Order of two Bloch levels at k = (0, 1/2) in an oblique lattice with plane group p2

A particle in the infinite continuum has H = −∇² + V, with

V = 0.2 C₁ − 0.1 C₂ + 0.05 C₃
C₁ = cos x
C₂ = cos y
C₃ = cos 2x

The coordinates are the phases bᵢ·r of the cell's reciprocal basis, so ∇² = ∂x² + 0.5∂x∂y + 2∂y², with energies in units of ħ²b₁²/2m. Reciprocal vectors G = (h, j) have integer entries, and |G|² = h² + 0.5hj + 2j².

At Bloch vector k = (0, 1/2), sector A is even under (x, y) → (−x, −y). Sector B is odd under (−x, −y). Bound their lowest levels, E_A and E_B, and Δ = E_B − E_A.

Bounds are rounded outwards (lower ones down, upper ones up). Percentages, and bounds on Δ for this V, come from the printed numbers.

Term by term V ≥ −(0.2×1 + 0.1×1 + 0.05×1) = −0.35, and subdividing the cell proves V ≥ v = −0.251.

Sector A has symmetrized waves of kinetic energy 0.5, 1.25, 1.75, …, of which eight are needed.

function | kinetic energy t | mean square
f₁ = cos(y/2) | 0.5 | 1/2
f₂ = cos(x − y/2) | 1.25 | 1/2
f₃ = cos(x + y/2) | 1.75 | 1/2
f₄ = cos(2x − y/2) | 4 | 1/2
f₅ = cos(3y/2) | 4.5 | 1/2
f₆ = cos(x − 3y/2) | 4.75 | 1/2
f₇ = cos(2x + y/2) | 5 | 1/2
f₈ = cos(3x − y/2) | 8.75 | 1/2

C₁f₁ = (1/2) f₂ + (1/2) f₃
C₂f₁ = (1/2) f₁ + (1/2) f₅
C₃f₁ = (1/2) f₄ + (1/2) f₇
Vf₁ = −0.05 f₁ + 0.1 f₂ + 0.1 f₃ + 0.025 f₄ − 0.05 f₅ + 0.025 f₇
C₁f₂ = (1/2) f₁ + (1/2) f₄
C₂f₂ = (1/2) f₃ + (1/2) f₆
C₃f₂ = (1/2) f₃ + (1/2) f₈
Vf₂ = 0.1 f₁ − 0.025 f₃ + 0.1 f₄ − 0.05 f₆ + 0.025 f₈

So f₁ has energy θ = 0.5 − 0.05 = 0.45, and squared couplings (after normalization) w₂ = 0.1² = 0.01, w₃ = 0.1² = 0.01, w₄ = 0.025² = 0.000625, w₅ = 0.05² = 0.0025 and w₇ = 0.025² = 0.000625. Orthogonal to f₁ and f₂, H ≥ t + v ≥ 1.75 − 0.251 = 1.499. So E = 0.427 is a lower bound if the Schur complement of H − E on f₁ and f₂ is nonnegative. Each other function lowers that by at most the product of its couplings over t + v − E, which leaves 1/2 × [[a, b], [b, c]], with
a = 0.023 − 0.01/1.072 − 0.000625/3.322 − 0.0025/3.822 − 0.000625/4.322 ≥ 0.01268
c = 0.823 − 0.000625/1.072 − 0.01/3.322 − 0.0025/4.072 − 0.000625/8.072 ≥ 0.81871
|b| = |0.1 + 0.0025/1.072 − 0.0025/3.322| ≤ 0.10158
As a > 0 and ac ≥ b², E_A ≥ 0.427. From above, f₁ + u f₂ has energy (0.45 + 0.2 u + 1.25 u²)/(1 + u²), and u = −0.12 gives E_A ≤ 0.4377.

Sector B starts at t = 0.5, 1.25, 1.75, …, of which eight are needed.

function | t | mean square
g₁ = sin(y/2) | 0.5 | 1/2
g₂ = sin(x − y/2) | 1.25 | 1/2
g₃ = sin(x + y/2) | 1.75 | 1/2
g₄ = sin(2x − y/2) | 4 | 1/2
g₅ = sin(3y/2) | 4.5 | 1/2
g₆ = sin(x − 3y/2) | 4.75 | 1/2
g₇ = sin(2x + y/2) | 5 | 1/2
g₈ = sin(3x − y/2) | 8.75 | 1/2

C₁g₁ = −(1/2) g₂ + (1/2) g₃
C₂g₁ = −(1/2) g₁ + (1/2) g₅
C₃g₁ = −(1/2) g₄ + (1/2) g₇
Vg₁ = 0.05 g₁ − 0.1 g₂ + 0.1 g₃ − 0.025 g₄ − 0.05 g₅ + 0.025 g₇
C₁g₂ = −(1/2) g₁ + (1/2) g₄
C₂g₂ = (1/2) g₃ + (1/2) g₆
C₃g₂ = −(1/2) g₃ + (1/2) g₈
Vg₂ = −0.1 g₁ − 0.075 g₃ + 0.1 g₄ − 0.05 g₆ + 0.025 g₈

Here θ = 0.5 + 0.05 = 0.55, and w₂ = 0.1² = 0.01, w₃ = 0.1² = 0.01, w₄ = 0.025² = 0.000625, w₅ = 0.05² = 0.0025 and w₇ = 0.025² = 0.000625. Keeping g₁ and g₂, with E = 0.5269 below 1.75 − 0.251:
a = 0.0231 − 0.01/0.9721 − 0.000625/3.2221 − 0.0025/3.7221 − 0.000625/4.2221 ≥ 0.01179
c = 0.7231 − 0.005625/0.9721 − 0.01/3.2221 − 0.0025/3.9721 − 0.000625/7.9721 ≥ 0.7135
|b| = |−0.1 + 0.0075/0.9721 + 0.0025/3.2221| ≤ 0.09151
As a > 0 and ac ≥ b², E_B ≥ 0.5269. From above, g₁ + u g₂ has energy (0.55 − 0.2 u + 1.25 u²)/(1 + u²), and u = 0.14 gives E_B ≤ 0.5360.

So far 0.0892 ≤ Δ ≤ 0.109, which already puts A lower. Now let P project on a sector's n functions of least kinetic energy, listed above or not. Ritz's upper bound ignores the rest. Schur's lower bound keeps the couplings to them, but lowers V to −0.251 among them. Aronszajn's lowers W = V + 0.251 ≥ 0 to WP(PWP)⁻¹PW, and also bounds the second level, which Temple's inequality needs.

sector | n | Ritz (upper) | Schur | Aronszajn | Temple | (upper − best lower)/splitting | time
A | 1 | 0.450 | 0.422 | 0.425 | 0.410 | 25% | 3 ms
A | 3 | 0.42977 | 0.42899 | 0.42899 | 0.42618 | 0.78% | 3 ms
A | 7 | 0.4290388 | 0.4290321 | 0.4290321 | 0.4289868 | 0.0067% | 3 ms
A | 16 | 0.42903237 | 0.42903236 | 0.42903236 | 0.42903235 | 1.0×10⁻⁵% | 4 ms
B | 1 | 0.550 | 0.518 | 0.520 | 0.502 | 30% | 3 ms
B | 3 | 0.52951 | 0.52871 | 0.52871 | 0.52536 | 0.80% | 7 ms
B | 7 | 0.5287656 | 0.5287591 | 0.5287591 | 0.5287072 | 0.0065% | 3 ms
B | 16 | 0.52875940 | 0.52875939 | 0.52875939 | 0.52875938 | 1.0×10⁻⁵% | 4 ms

Hence 0.09972702 ≤ Δ ≤ 0.09972704, and A is lower. Among all the levels at this k (uncertified), E_A is band 1 and E_B is band 2.

First-order perturbation theory gives Δ = 0.1. Second order gives 0.45 − 0.01/0.75 − 0.01/1.25 − 0.000625/3.5 − 0.0025/4 − 0.000625/4.5 ≈ 0.42772 for A, which is provably too low, by about 1.3% of |Δ|. For B it gives 0.55 − 0.01/0.75 − 0.01/1.25 − 0.000625/3.5 − 0.0025/4 − 0.000625/4.5 ≈ 0.52772, which is provably too low, by about 1.0% of |Δ|.

With λV in place of V, second order predicts Δ ≈ 0.1 λ.

λ | predicted | certified Δ
−1 | −0.100 | [−0.0998, −0.0997]
0.25 | 0.0250 | [0.0249, 0.0250]
0.5 | 0.0500 | [0.0499, 0.0500]
1 | 0.100 | [0.0997, 0.0998]
2 | 0.200 | [0.198, 0.199]
4 | 0.400 | [0.391, 0.392]